Envelope bounds from Coulomb and oscillator tangents

(a) A particle in two dimensions has H = −∇² + V with V = r^(3/2)/2 + √r/2 (ħ²/2m = 1). E(n, ℓ) is the level with n radial nodes and angular momentum ℓ. Enclose E(0, 0), E(0, 1) and E(1, 2).
(b) As in (a), with V = r^(3/2)/2 + √r.
(c) As in (a), with V = r^(3/2)/2 + 8√r.

Bounds are rounded outwards (lower ones down, upper ones up). Percentage gaps come from the rounded numbers as printed.

(a) Here V′ = 3√r/4 + 1/(4√r), and
  (r²V′)′ = 15r^(3/2)/8 + 3√r/8 ≥ 0
  (V′/r)′ = −3/(8r^(3/2)) − 3/(8r^(5/2)) ≤ 0
So V is convex in −1/r and concave in r². It lies above each tangent A − Z/r, with levels A − Z²/(2n + 2ℓ + 1)², and below each tangent B + ω²r², with levels B + ω(4n + 2ℓ + 2).

E(0, 0). The best Coulomb contact solves r³V′ = 1/2, near r = 0.807. At r = 49/64, Z = r²V′ = 72373/131072 and A = V + rV′ = 3059/2048, so E ≥ 3059/2048 − (72373/131072)² > 1.18. For the oscillator r³V′ = 2 near 1.24. At r = 49/36, ω² = V′/(2r) = 549/1372 and B = V − rV′/2 = 1099/1728, so E ≤ 1099/1728 + 2√(549/1372) < 1.91.

E(0, 1). The best Coulomb contact solves r³V′ = 9/2, near r = 1.58. At r = 25/16, Z = r²V′ = 11375/4096 and A = V + rV′ = 865/256, so E ≥ 865/256 − (11375/12288)² > 2.52. For the oscillator r³V′ = 8 near 1.88. At r = 16/9, ω² = V′/(2r) = 171/512 and B = V − rV′/2 = 43/54, so E ≤ 43/54 + 4√(171/512) = 43/54 + 3√38/8 < 3.11.

E(1, 2). The best Coulomb contact solves r³V′ = 49/2, near r = 2.62. At r = 25/9, Z = r²V′ = 875/81 and A = V + rV′ = 190/27, so E ≥ 190/27 − (125/81)² = 30545/6561 > 4.65. For the oscillator r³V′ = 50 near 3.23. At r = 49/16, ω² = V′/(2r) = 163/686 and B = V − rV′/2 = 679/512, so E ≤ 679/512 + 10√(163/686) < 6.21.

The bounds, and their gap as a share of the state's kinetic energy, are
level | lower | upper | numerical (uncertified) | kinetic energy (uncertified) | gap
E(0, 0) | 1.18 | 1.91 | 1.785 | 0.620 | 118%
E(0, 1) | 2.52 | 3.11 | 3.014 | 1.10 | 54%
E(1, 2) | 4.65 | 6.21 | 6.001 | 2.33 | 67%

(b) Here V′ = 3√r/4 + 1/(2√r), and
  (r²V′)′ = 15r^(3/2)/8 + 3√r/4 ≥ 0
  (V′/r)′ = −3/(8r^(3/2)) − 3/(4r^(5/2)) ≤ 0
So V is convex in −1/r and concave in r².

E(0, 0). The best Coulomb contact solves r³V′ = 1/2, near r = 0.741. At r = 25/36, Z = r²V′ = 6125/10368 and A = V + rV′ = 1705/864, so E ≥ 1705/864 − (6125/10368)² > 1.62. For the oscillator r³V′ = 2 near 1.16. At r = 81/64, ω² = V′/(2r) = 371/729 and B = V − rV′/2 = 4185/4096, so E ≤ 4185/4096 + 2√(371/729) < 2.45.

E(0, 1). The best Coulomb contact solves r³V′ = 9/2, near r = 1.50. At r = 25/16, Z = r²V′ = 13375/4096 and A = V + rV′ = 1105/256, so E ≥ 1105/256 − (13375/12288)² > 3.13. For the oscillator r³V′ = 8 near 1.80. At r = 16/9, ω² = V′/(2r) = 99/256 and B = V − rV′/2 = 35/27, so E ≤ 35/27 + 4√(99/256) = 35/27 + 3√11/4 < 3.79.

E(1, 2). The best Coulomb contact solves r³V′ = 49/2, near r = 2.53. At r = 64/25, Z = r²V′ = 30976/3125 and A = V + rV′ = 188/25, so E ≥ 188/25 − (30976/21875)² > 5.51. For the oscillator r³V′ = 50 near 3.14. At r = 49/16, ω² = V′/(2r) = 179/686 and B = V − rV′/2 = 1015/512, so E ≤ 1015/512 + 10√(179/686) < 7.10.

The bounds, and their gap as a share of the state's kinetic energy, are
level | lower | upper | numerical (uncertified) | kinetic energy (uncertified) | gap
E(0, 0) | 1.62 | 2.45 | 2.286 | 0.698 | 119%
E(0, 1) | 3.13 | 3.79 | 3.662 | 1.20 | 55%
E(1, 2) | 5.51 | 7.10 | 6.847 | 2.45 | 65%

(c) Here V′ = 3√r/4 + 4/√r, and
  (r²V′)′ = 15r^(3/2)/8 + 6√r ≥ 0
  (V′/r)′ = −3/(8r^(3/2)) − 6/r^(5/2) ≤ 0
So V is convex in −1/r and concave in r².

E(0, 0). The best Coulomb contact solves r³V′ = 1/2, near r = 0.422. At r = 4/9, Z = r²V′ = 104/81 and A = V + rV′ = 226/27, so E ≥ 226/27 − (104/81)² = 44102/6561 > 6.72. For the oscillator r³V′ = 2 near 0.720. At r = 16/25, ω² = V′/(2r) = 35/8 and B = V − rV′/2 = 608/125, so E ≤ 608/125 + 2√(35/8) = 608/125 + √70/2 < 9.05.

E(0, 1). The best Coulomb contact solves r³V′ = 9/2, near r = 0.980. At r = 1, Z = r²V′ = 19/4 and A = V + rV′ = 53/4, so E ≥ 53/4 − (19/12)² = 1547/144 > 10.74. For the oscillator r³V′ = 8 near 1.22. At r = 81/64, ω² = V′/(2r) = 1267/729 and B = V − rV′/2 = 28377/4096, so E ≤ 28377/4096 + 4√(1267/729) < 12.21.

E(1, 2). The best Coulomb contact solves r³V′ = 49/2, near r = 1.83. At r = 16/9, Z = r²V′ = 1024/81 and A = V + rV′ = 512/27, so E ≥ 512/27 − (1024/567)² > 15.70. For the oscillator r³V′ = 50 near 2.37. At r = 9/4, ω² = V′/(2r) = 91/108 and B = V − rV′/2 = 603/64, so E ≤ 603/64 + 10√(91/108) = 603/64 + 5√273/9 < 18.61.

The bounds, and their gap as a share of the state's kinetic energy, are
level | lower | upper | numerical (uncertified) | kinetic energy (uncertified) | gap
E(0, 0) | 6.72 | 9.05 | 8.313 | 1.78 | 131%
E(0, 1) | 10.74 | 12.21 | 11.715 | 2.61 | 56%
E(1, 2) | 15.70 | 18.61 | 17.772 | 4.27 | 68%